Weighted clusters for the SU(4) Heisenberg model on a bond-depleted diamond lattice, J = (1, 0.3, 0.8)

SU(4) spins, each with four colours, sit on an infinite diamond lattice with 3/16 of its bonds removed. Its 3D cell has eight sites (A1, A2, B1 to B6), and B3(0,−1,−1) is B3 shifted by (0,−1,−1) cells. Each cell's 13 bonds form three symmetry classes:
class 1, J₁ = 1: A1–B2, A1–B3, A1–B6, A2–B1, A2–B4, A2–B5 (making three-arm stars)
class 2, J₂ = 0.3: B1–B2, B1–B3(0,−1,−1), B2–B5(1,0,1), B3–B4(1,0,1), B4–B6, B5–B6(0,−1,−1) (making hexagons)
class 3, J₃ = 0.8: A1–A2(0,0,1) (making dimers)
H = Σ J Pᵢⱼ counts each bond once. Pᵢⱼ swaps two sites' colours. Bound the ground-state energy per site, e.

Bounds are rounded outwards (lower ones down, upper ones up). Unless stated otherwise, gaps and percentages come from the printed numbers.

Let p₁, p₂, p₃ be the means of ⟨P⟩ over each class. Then e = 0.75 p₁ + 0.225 p₂ + 0.1 p₃. The contents of Young diagrams with at most four rows show p₁ ≥ −1 on a bond, p₂ ≥ −1 on a bond and 3p₁ + p₃ ≥ −3 on a four-arm star (A1, B2, B3, B6, A2(0,0,1)). Multiplying by 0.45, 0.225 and 0.1 and summing gives e ≥ −0.9750.

Any state bounds e from above. These repeat a unit along the given cell vectors, perhaps with commuting or disjoint gates on top, so that interval arithmetic can evaluate them on the infinite lattice.
optimized unit | repeated by | e ≤
eight unentangled spins | (1,0,0) (0,1,0) (0,0,1) | 10⁻⁶
one 8-site cluster | (1,0,0) (0,1,0) (0,0,1) | −0.6785
one 8-site cluster joined by three 2-site gates | (1,0,0) (0,1,0) (0,0,1) | −0.6785

For Anderson's cluster bound, spread one cell's total couplings, 6 for p₁, 1.8 for p₂ and 0.8 for p₃, over the matching terms in a cluster, to make an operator W. Averaged over its symmetry copies, ⟨W⟩ = 8e in the ground state, so e ≥ λ/8 for its lowest eigenvalue λ. The weights can be tuned, and other terms added with weights that cancel over equivalent places, since neither changes that average. These are four of 20 clusters tried with tuned weights, each the best trade-off of bound and simplicity in its size range, except II, picked as a weaker contrast:
I, A1 with its four neighbours and two further sites: A1, A2(0,0,1), B2, B3, B6, B1, B5(1,0,1)
II, a class-1 bond with one of its five neighbours and four further sites: A1, B2, A2(0,0,1), B1(0,0,1), B5(0,0,1), B3(0,−1,0), B6(0,−1,0)
III, A1 with its four neighbours and four further sites: A1, A2(0,0,1), B2, B3, B6, B1, B5(1,0,1), B1(0,1,1), B5(0,1,1)
IV, a class-1 bond with its five neighbours and three further sites: A1, B2, A2(0,0,1), B1, B5(1,0,1), B3, B6, B1(0,1,1), B5(0,1,1), A2(0,1,1)

The table has certified lower bounds on e, with the number of free weights in brackets. The gap is from a row's best bound to the best trial state's energy, relative to 0.9473, that state's depth below the infinite-temperature energy 0.26875.
cluster | sites | bonds by class | equal weights | tuned weights | added pair terms | added three-site terms | gap | seconds
I | 7 | 3+2+1 | −0.8298 | −0.7642 (1) | −0.7479 (3) | −0.7459 (6) | 7.1% | 0.5
II | 7 | 3+2+1 | −0.8981 | −0.8907 (1) | −0.8203 (3) | −0.8202 (6) | 15% | 0.4
III | 9 | 3+4+1 | −0.7536 | −0.7436 (2) | −0.7370 (9) | not run | 6.2% | 0.6
IV | 10 | 5+4+1 | −0.8063 | −0.7381 (3) | −0.7359 (11) | not run | 6.1% | 4
On IV, tuned weights close 53% of the gap from −0.8063 and added pair terms 1.7%.

Number the sites of IV from 1 to 10. Each row's terms share its weight evenly.
for | terms | equal weight | mean in a ground state of that W | tuned weight
p₁ | 1–2 | 1.2 | −0.240 | 2.48
p₁ | 1–6, 1–7 | 2.4 | −0.902 | 3.38
p₁ | 8–10, 9–10 | 2.4 | −0.959 | 0.14
p₂ | 2–4, 2–5 | 0.9 | −0.922 | 1.06
p₂ | 6–8, 7–9 | 0.9 | −0.192 | 0.74
p₃ | 1–3 | 0.8 | −0.868 | 0.8
Equal weights let p₁ be −0.959 on 8–10 but −0.240 on the equivalent 1–2. Tuning gives these two terms the weights 0.070 and 2.5, and both means become −0.877 in a mixture of the tuned W's lowest states. For the Young diagrams [5,2,2,1], [4,2,2,2], [3,3,2,2], [3,3,3,1], [4,3,2,1], W's lowest levels are −5.9045, −5.9042, −5.9032, −5.9014, −5.8997, and no other sector goes below the least of them. With these rounded weights, interval Cholesky factorization proves W ≥ −5.9045, so e ≥ −0.7381.

That optimum still tells apart operators that the lattice makes equivalent. Added terms equalize the sets (a), (b) and (c) in turn, each the best of up to four tried, using five of the eight further free weights.
set | added terms | mean just before its turn | weight
(a) | P on 2–6, 2–7 | −0.658 | 0.09
(a) | P on 6–7 | −0.725 | −0.14
(a) | P on 8–9 | −0.575 | 0.05
(b) | P on 1–4, 1–5 | 0.137 | −0.2
(b) | P on 1–8, 1–9 | 0.185 | 0.24
(b) | P on 6–10, 7–10 | 0.151 | −0.04
(c) | P on 2–8, 2–9 | 0.227 | −0.08
(c) | P on 4–6, 5–7 | 0.370 | 0.08
The six earlier weights are now 2.79, 3.13, 0.08, 1.26, 0.54, 0.8. With this rounding, W ≥ −5.8892, so e ≥ −0.7362, a gain of 0.0019. With unrounded weights, the three steps bring 25.4%, 38.3% and 36.3% of the gain. The table's −0.7359 comes from a separate certificate, with all eleven free weights tuned to seven decimals.

The best lower bound is the table's entry for IV with added pair terms, whose certificate isn't printed. So −0.7359 ≤ e ≤ −0.6785, which is 0.6785 to 0.7359 below the unentangled state's 0. Diagonalizing 8 sites with periods (1,0,0) (0,1,0) (0,0,1) gives an uncertified −0.7199.
uncertified mean | optimum of cluster IV | best trial state | difference × coefficient in e
p₁ | −0.8841 | −0.9866 | −0.0769
p₂ | −0.2788 | 0.2500 | 0.1190
p₃ | −0.1002 | 0.0516 | 0.0152
The last column adds up to 0.0573, which differs from cluster IV's gap of 0.0574 owing to rounding.

Retuning cluster I, without added terms, at other values of J₂ gives these bounds, beside its uncertified means:
J₂ | e ≥ | p₁ | p₂ | p₃
−0.3 | −0.8584 | −0.92 | 0.72 | −0.07
−0.1 | −0.7638 | −0.97 | 0.50 | 0.03
0.1 | −0.7271 | −0.97 | −0.04 | 0.03
0.5 | −0.8795 | −0.69 | −0.86 | −0.40
0.7 | −1.0130 | −0.66 | −0.91 | −0.42
1.1 | −1.2950 | −0.62 | −0.96 | −0.40
Used as a trial state at another J₂, the original ground state has energy e + (0.75 p₂)(J₂ − 0.3), which can't be below that row's bound. Since e ≤ −0.6785, J₂ = −0.1 gives p₂ ≤ (−0.7638 + 0.6785)/(−0.3) ≤ 0.285.